Low levels of a Cornell potential with a Gaussian contact term for strangeonium, bounded by tangent power laws

In the continuum in three dimensions, H = −2∇² + V(r), in GeV and GeV⁻¹, for two quarks of mass 0.5, with V(r) = −0.5/r + 0.18r − 0.6e^(−r²). A level (n,ℓ) has n radial nodes and angular momentum ℓ. Bound (0,0), (0,1), (0,2), (1,1), (0,3), (2,0), (0,4), (1,3) and (3,0), with errors relative to each level's kinetic energy.

Bounds are rounded outwards (lower ones down, upper ones up). Errors and gaps come from the printed numbers.

Here V′ = 0.5/r² + 0.18 + 1.2r e^(−r²) is positive, and V″ = (1.2 − 2.4r²)e^(−r²) − 1/r³. If V is a convex function of h(r), each tangent c + a h lies below V and bounds every level from below, by min–max. Concavity gives upper bounds. Any contact radius t is valid. The tables round the best t, and give the tangent's a and c, the level in the potential a h, and the bound that results. Errors are measured from the middle of the node count's intervals, in the last table.

For h = −1/r, rV″ + 2V′ = 0.36 − 1.2r(2r² − 3)e^(−r²) is positive, so V is convex in h. Then a = 0.5 + 0.18t² + 1.2t³e^(−t²) and c = 0.36t + 0.6(2t² − 1)e^(−t²). The Coulomb levels give E ≥ c − 0.125a²/N², with N = n + ℓ + 1. This is best where t³V′ = 0.5t + 0.18t³ + 1.2t⁴e^(−t²) equals 4N².
level | N | t | a | c | level of a h | lower | error
(0,0) | 1 | 2.5 | 1.661 | 0.9133 | −0.3449 | 0.568 | 33%
(0,1) | 2 | 4.3 | 3.8282 | 1.5480 | −0.4580 | 1.090 | 28%
(0,2) | 3 | 5.7 | 6.348 | 2.0520 | −0.5597 | 1.492 | 21%
(1,1) | 3 | 5.7 | 6.348 | 2.0520 | −0.5597 | 1.492 | 54%
(0,3) | 4 | 7 | 9.320 | 2.5200 | −0.6786 | 1.841 | 17%
(2,0) | 3 | 5.7 | 6.348 | 2.0520 | −0.5597 | 1.492 | 76%
(0,4) | 5 | 8.1 | 12.31 | 2.9160 | −0.7577 | 2.158 | 13%
(1,3) | 5 | 8.1 | 12.31 | 2.9160 | −0.7577 | 2.158 | 37%
(3,0) | 4 | 7 | 9.320 | 2.5200 | −0.6786 | 1.841 | 82%

For h = r², rV″ − V′ = −1.5/r² − 0.18 − 2.4r³e^(−r²) is negative, so V is concave in h. Then a = 0.25/t³ + 0.09/t + 0.6e^(−t²) and c = 0.03(3t² − 25)/t − 0.6(1 + t²)e^(−t²). The oscillator gives E ≤ c + M√(2a), with M = 4n + 2ℓ + 3. This is best where t³V′ = 0.5t + 0.18t³ + 1.2t⁴e^(−t²) equals M².
level | M | t | a | c | level of a h | upper | error
(0,0) | 3 | 3.4 | 0.03284 | 0.0853 | 0.7688 | 0.855 | 35%
(0,1) | 5 | 5 | 0.020000 | 0.3000 | 1.0000 | 1.300 | 14%
(0,2) | 7 | 6.3 | 0.015286 | 0.4480 | 1.2239 | 1.672 | 9.0%
(1,1) | 9 | 7.5 | 0.012593 | 0.5750 | 1.4283 | 2.004 | 20%
(0,3) | 9 | 7.5 | 0.012593 | 0.5750 | 1.4283 | 2.004 | 6.8%
(2,0) | 11 | 8.7 | 0.010724 | 0.6968 | 1.6110 | 2.308 | 27%
(0,4) | 11 | 8.7 | 0.010724 | 0.6968 | 1.6110 | 2.308 | 5.3%
(1,3) | 13 | 9.7 | 0.00955227 | 0.7957 | 1.7968 | 2.593 | 13%
(3,0) | 15 | 10.7 | 0.0086153 | 0.8929 | 1.9690 | 2.862 | 26%

For h = r, V″ = (1.2 − 2.4r²)e^(−r²) − 1/r³ is negative, so V is concave in h. Then a = 0.5/t² + 0.18 + 1.2t e^(−t²) and c = −1/t − 0.6(1 + 2t²)e^(−t²). By scaling, E ≤ c + 2ε(0.5a)^(2/3), where ε is a node-count bound for −∇² + r.
level | ε | t | a | c | level of a h | upper | error
(0,0) | 2.3382 | 3.2 | 0.22897 | −0.3130 | 1.1026 | 0.790 | 19%
(0,1) | 3.3613 | 4.8 | 0.20170 | −0.2083 | 1.4565 | 1.249 | 3.7%
(0,2) | 4.2482 | 6.2 | 0.193007 | −0.16129 | 1.78757 | 1.6263 | 1.4%
(1,1) | 4.8845 | 7.1 | 0.18992 | −0.1408 | 2.0333 | 1.893 | 4.0%
(0,3) | 5.051 | 7.4 | 0.18913075 | −0.13514 | 2.09682 | 1.9617 | 0.72%
(2,0) | 5.5206 | 8.1 | 0.187621 | −0.1235 | 2.2796 | 2.157 | 8.2%
(0,4) | 5.7945 | 8.5 | 0.1869204 | −0.11765 | 2.38670 | 2.2691 | 0.44%
(1,3) | 6.3322 | 9.3 | 0.18578 | −0.1075 | 2.5976 | 2.491 | 1.3%
(3,0) | 6.7868 | 10 | 0.18500 | −0.1000 | 2.7762 | 2.677 | 6.2%

A validated node count gives the true levels. They are shown with the gap between the best bounds above, the uncertified kinetic energy and mean radius, and the local power 1 + rV″/V′ there:
level | E between | envelope gap | ⟨T⟩ | ⟨r⟩ | power
(0,0) | 0.7082 and 0.7083 | 52% | 0.424 | 3.02 | 0.50
(0,1) | 1.2304 and 1.2305 | 32% | 0.495 | 4.77 | 0.78
(0,2) | 1.61811 and 1.61812 | 22% | 0.599 | 6.16 | 0.86
(1,1) | 1.8656 and 1.8657 | 58% | 0.690 | 7.08 | 0.89
(0,3) | 1.95666 and 1.95667 | 17% | 0.701 | 7.38 | 0.90
(2,0) | 2.0922 and 2.0923 | 84% | 0.789 | 7.96 | 0.92
(0,4) | 2.26556 and 2.26557 | 14% | 0.797 | 8.51 | 0.93
(1,3) | 2.4798 and 2.4799 | 38% | 0.869 | 9.30 | 0.94
(3,0) | 2.6185 and 2.6186 | 88% | 0.950 | 9.88 | 0.94

Of the eight steps between these levels in order of energy, the envelopes prove (0,0) < (0,1), (0,1) < (0,2) and (2,0) < (0,4). Convexity in −1/r itself (Baumgartner–Grosse–Martin) puts (1,1) above (0,2), (2,0) above (1,1) and (1,3) above (0,4), in fact by 0.25, 0.23 and 0.21. Concavity in r² puts (1,1) below (0,3), in fact by 0.091.